Diffusion coefficient of a generalized exclusion process with up to 2 particles a site

Each site of an infinite chain holds 0 to 2 particles. Strings of adjacent sites change at these rates:
10 ⇌ 01: 2 both ways
11 ⇌ 02: 3/2 forward, 3 back
20 ⇌ 11: 3 forward, 3/2 back
21 ⇌ 12: 2 both ways
In equilibrium the sites are independent, and 0, 1, 2 have probabilities 1/5, 2/5, 2/5. Particles are conserved, so there is no gap: if nothing else is conserved, hydrodynamics predicts that a wave of small wave number k relaxes at the rate Dk². Bound the Green–Kubo coefficient D.

Bounds are rounded outwards (lower ones down, upper ones up). Percentages come from the printed bounds, and the one after “at least” is rounded down.

The density is 6/5, and the particle number's variance per site is χ = 14/25. By the Varadhan–Spohn formula, Dχ is the infimum of ΣPc(d + δG)². The sum is over the forward moves, of probability P, rate c and particle displacement d, and δG is the change in any weighted count G of local patterns. G = 0 gives Dχ ≤ (2/25)(2) + (4/25)(3/2) + (2/25)(3) + (4/25)(2) = 24/25, so D ≤ 12/7.

Upper bounds. Let N count a pattern, with * for any site. Scaling one count optimally removes b²/A, where b = ΣPc·d·δG and A = ΣPc·δG². For G = N(12) − N(21), the flux Pc splits by (d, δG) as (1, −1): 144/625, (1, 0): 296/625, (1, 1): 136/625, (1, 2): 24/625. The distinct gains from a pattern of up to 3 sites that contains no 0, alone or less its mirror image:
G | b | A | D ≤
N(12) | 4/125 | 276/625 | 1.711
N(112) | 8/625 | 0.3932 | 1.714
N(122) | 8/625 | 0.2319 | 1.714
N(12) − N(21) | 8/125 | 376/625 | 1.703
N(112) − N(211) | 16/625 | 0.3420 | 1.711
N(122) − N(221) | 16/625 | 0.2959 | 1.711
Together, N(12) − N(21) and N(1*2) − N(2*1) have A = [[376,−64], [−64,464]]/625 and b = (8/125, 0). The weights −A⁻¹b = (−0.109, −20/1331) remove b·A⁻¹b, and give D ≤ 1.702.

Lower bounds. Take other reversible rates a, of either sign, on the same moves, such that forward minus backward rates in a window equal h(window less its last site) − h(window less its first). Then ΣPa·δG = 0 for every G, and Cauchy–Schwarz gives Dχ ≥ (ΣPad)²/Σ(Pa²/c).
With each rule padded to 2 sites, take a = 1 for 10→01, 1 for 11→02, 2 for 20→11, 1 for 21→12. Then h = [1] + 2[2], where brackets test a pattern. So Dχ ≥ (14/25)²/(1/3), and D ≥ 42/25.
With each rule padded to 4 sites, take a = 18 for 0100→0010, 18 for 0101→0011, 16 for 0102→0012, 18 for 1100→1010, 18 for 1101→1011, 16 for 1102→1012, 16 for 2100→2010, 16 for 2101→2011, 14 for 2102→2012, 14 for 0110→0020, 15 for 0111→0021, 16 for 0112→0022, 13 for 1110→1020, 14 for 1111→1021, 15 for 1112→1022, 12 for 2110→2020, 13 for 2111→2021, 14 for 2112→2022, 28 for 0200→0110, 26 for 0201→0111, 24 for 0202→0112, 30 for 1200→1110, 28 for 1201→1111, 26 for 1202→1112, 32 for 2200→2110, 30 for 2201→2111, 28 for 2202→2112, 14 for 0210→0120, 16 for 0211→0121, 16 for 0212→0122, 16 for 1210→1120, 18 for 1211→1121, 18 for 1212→1122, 16 for 2210→2120, 18 for 2211→2121, 18 for 2212→2122. Then h = 18[*1*] − 2[*12] + 28[*2*] + 2[*21] + 4[*22] + 2[1*2] − 2[111] − 4[112] + 2[12*] − 4[122] + 2[2*1] + 4[2*2] − 2[21*] − 4[211] − 4[212] + 4[22*] − 4[221] − 8[222]. So Dχ ≥ (1068/125)²/(76.66), and D ≥ 1.700.

Optimizing over all patterns, or all such rates, within a window:
sites | independent choices of a | D ≥ | D ≤ | seconds
2 | 2 | 1.682 | 1.70213 | <0.01
3 | 2 | 1.682 | 1.70177 | 0.01
4 | 8 | 1.70109 | 1.70174 | 0.2
5 | 16 | 1.70125 | 1.70174 | 0.7
6 | 54 | 1.70168 | – | 0.6

So 1.70168 ≤ D ≤ 1.70174, a width of 0.0035% of the upper bound. The uncorrelated estimate G = 0 is too high by at least 0.73%. With the same rates at other densities (a on 5 sites, G on 4):
density | bound from G = 0 | D ≥ | D ≤
22/101 | 1.849 | 1.845 | 1.846
10/17 | 1.740 | 1.728 | 1.729
42/25 | 1.807 | 1.801 | 1.802
342/181 | 1.910 | 1.908 | 1.909